Casimir bounds for Cr₈V₄ as a 12-site fragment of the honeycomb lattice

Sites 1, 2, 4, 5, 9, 10, 11, 12 are Cr³⁺ (s = 3/2); sites 3, 6, 7, 8 are V⁴⁺ (s = 1/2). H = Σ J Sᵢ·Sⱼ over 12 bonds (model values, cm⁻¹):
J = 60 on 7–8
J = 20 on 1–3, 2–6, 3–4, 4–7, 5–6, 5–8, 7–9, 8–10
J = 10 on 9–11, 10–12, 11–12
Bound E₀, the lowest of its 1,048,576 energies, by splitting H into solvable pieces.

Bounds are rounded outwards (lower ones down, upper ones up). Gaps, the slack and its shares come from the printed numbers.

If H is a sum of pieces, E₀ is at least the sum of their lowest eigenvalues. S(A) sums the spins on the sites A, so S(A)² = Σ s(s+1) + 2Σ Sᵢ·Sⱼ. Two such spins of sizes a and b, coupled to c (written a ⊗ b → c), have S(A)·S(B) = [c(c+1) − a(a+1) − b(b+1)]/2. Images are under (1 2)(3 6)(4 5)(7 8)(9 10)(11 12).

Minimizing each bond, E₀ ≥ −8×20×(1/2)×(3/2 + 1) − 60×(1/2)×(1/2 + 1) − 3×10×(3/2)×(3/2 + 1) = −357.5. That would need S₁₁·S(9,12) = −2×3.75 = −7.5, below its minimum −6.

A star is a site with some of its neighbours. A linear program shares the couplings among stars:
  20 S₇·S(4,8,9) ≥ −20×(1/2)×(7/2 + 1) = −45; likewise S₈·S(5,7,10)
  20 S₃·S(1,4) ≥ −20×(1/2)×(3 + 1) = −40; likewise S₆·S(2,5)
  5 S₁₁·S(9,12) ≥ −5×(3/2)×(3 + 1) = −30; likewise S₁₂·S(10,11)
  20 S₇·S₈ ≥ −20×(1/2)×(1/2 + 1) = −15
  5 S₉·S₁₁ ≥ −5×(3/2)×(3/2 + 1) = −18.75; likewise S₁₀·S₁₂
Pairs in several pieces get their full J: 3×20 = 60 on 7–8; 2×5 = 10 on 9–11, 11–12 (and pairs equivalent by symmetry). So E₀ ≥ −2×45 − 2×40 − 2×30 − 15 − 2×18.75 = −282.5.

Any state's mean energy bounds E₀ from above. A collinear state with 2, 3, 5, 7, 10, 11 down satisfies every bond and gives −3×22.5 − 9×15 = −202.5. In a coupled state Sᵢ acts as gᵢS(A) (projection theorem), with g = 1 at first. Joining A to B adds the energy K times the product S(A)·S(B), where K = Σ J gᵢgⱼ over the bonds between them:
  Align S(1,4) to 3: g = 1/2.
  Align S(2,5) to 3: g = 1/2.
  Align S(7,10) to 2: g = 1/4 for s = 1/2 and 3/4 for s = 3/2.
  Align S(9,12) to 3: g = 1/2.
  S(1,4) with S₃, 3 ⊗ 1/2 → 5/2: product (8.75 − 12 − 0.75)/2 = −2, K = 2×20×(1/2) = 20, energy −40; g scales by (12 − 2)/8.75 = 8/7 and −1/7.
  S(1,3,4) with S₈, 5/2 ⊗ 1/2 → 3: product (12 − 8.75 − 0.75)/2 = 1.25, K = 0, energy 0; g scales by (8.75 + 1.25)/12 = 5/6 and 1/6.
  S(2,5) with S₆, 3 ⊗ 1/2 → 5/2: product (8.75 − 12 − 0.75)/2 = −2, K = 2×20×(1/2) = 20, energy −40; g scales by (12 − 2)/8.75 = 8/7 and −1/7.
  S(9,12) with S₁₁, 3 ⊗ 3/2 → 3/2: product (3.75 − 12 − 3.75)/2 = −6, K = 2×10×(1/2) = 10, energy −60; g scales by (12 − 6)/3.75 = 8/5 and −3/5.
  S(2,5,6) with S(7,10), 5/2 ⊗ 2 → 9/2: product (24.75 − 8.75 − 6)/2 = 5, K = 0, energy 0; g scales by (8.75 + 5)/24.75 = 5/9 and 4/9.
  S(1,3,4,8) with S(2,5,6,7,10), 3 ⊗ 9/2 → 3/2: product (3.75 − 12 − 24.75)/2 = −16.5, K = 20×(1/9)×(10/21) + 20×(1/6)×(20/63) + 60×(1/9)×(1/6) + 20×(1/6)×(1/3) = 820/189, energy −4510/63; g scales by (12 − 16.5)/3.75 = −6/5 and 11/5.
  S(1…8,10) with S(9,11,12), 3/2 ⊗ 3/2 → 0: product (0 − 3.75 − 3.75)/2 = −3.75, K = 20×(11/45)×(4/5) + 10×(11/15)×(4/5) = 88/9, energy −110/3.
So E₀ ≤ −2×40 − 60 − 4510/63 − 110/3 = −15640/63, with S = 0.

method | certified E₀ | relative gap to −261.28
12 bonds | ≥ −357.50 | 37%
+ 16 stars | ≥ −282.50 | 8.1%
+ mixtures of S(A)², S(B)², S(A)·S(B) on pairs, ≤ 6 connected sites, stars or bicliques (0.2 s) | ≥ −282.50 | 8.1%
SDP, ⟨O†O⟩ ≥ 0 for O linear in the spins (36 moments, <0.1 s) | ≥ −425.83 | 63%
SDP, O quadratic (1037 moments, 1 s) | ≥ −262.41 | 0.43%
collinear | ≤ −202.50 | 22%
coupled | ≤ −248.25 | 5.0%
matrix-product state (80 multiplets kept, S = 0, 0.9 s) | ≤ −261.28 | 0

Uncertified ⟨Sᵢ·Sⱼ⟩, averaged over images, in the matrix-product state (coupled state in brackets): −1.02 (−1.00) on 1–3, −0.97 (−1.00) on 3–4, −0.89 (−0.87) on 4–7, −0.39 (−0.31) on 7–8, −0.85 (−0.83) on 7–9, −3.06 (−2.60) on 9–11, −2.74 (−3.00) on 11–12. The last split's slack, −261.28 + 282.5 = 21.22, divides among its pieces by how far their means in that state (from unrounded correlations) exceed their minima:
piece | mean | minimum | share with images
20 S₇·S₈ | −7.85 | −15 | 34%
5 S₉·S₁₁ | −15.3 | −18.75 | 33%
20 S₇·S(4,8,9) | −42.68 | −45 | 22%
5 S₁₁·S(9,12) | −29.00 | −30 | 9%
20 S₃·S(1,4) | −39.74 | −40 | 2%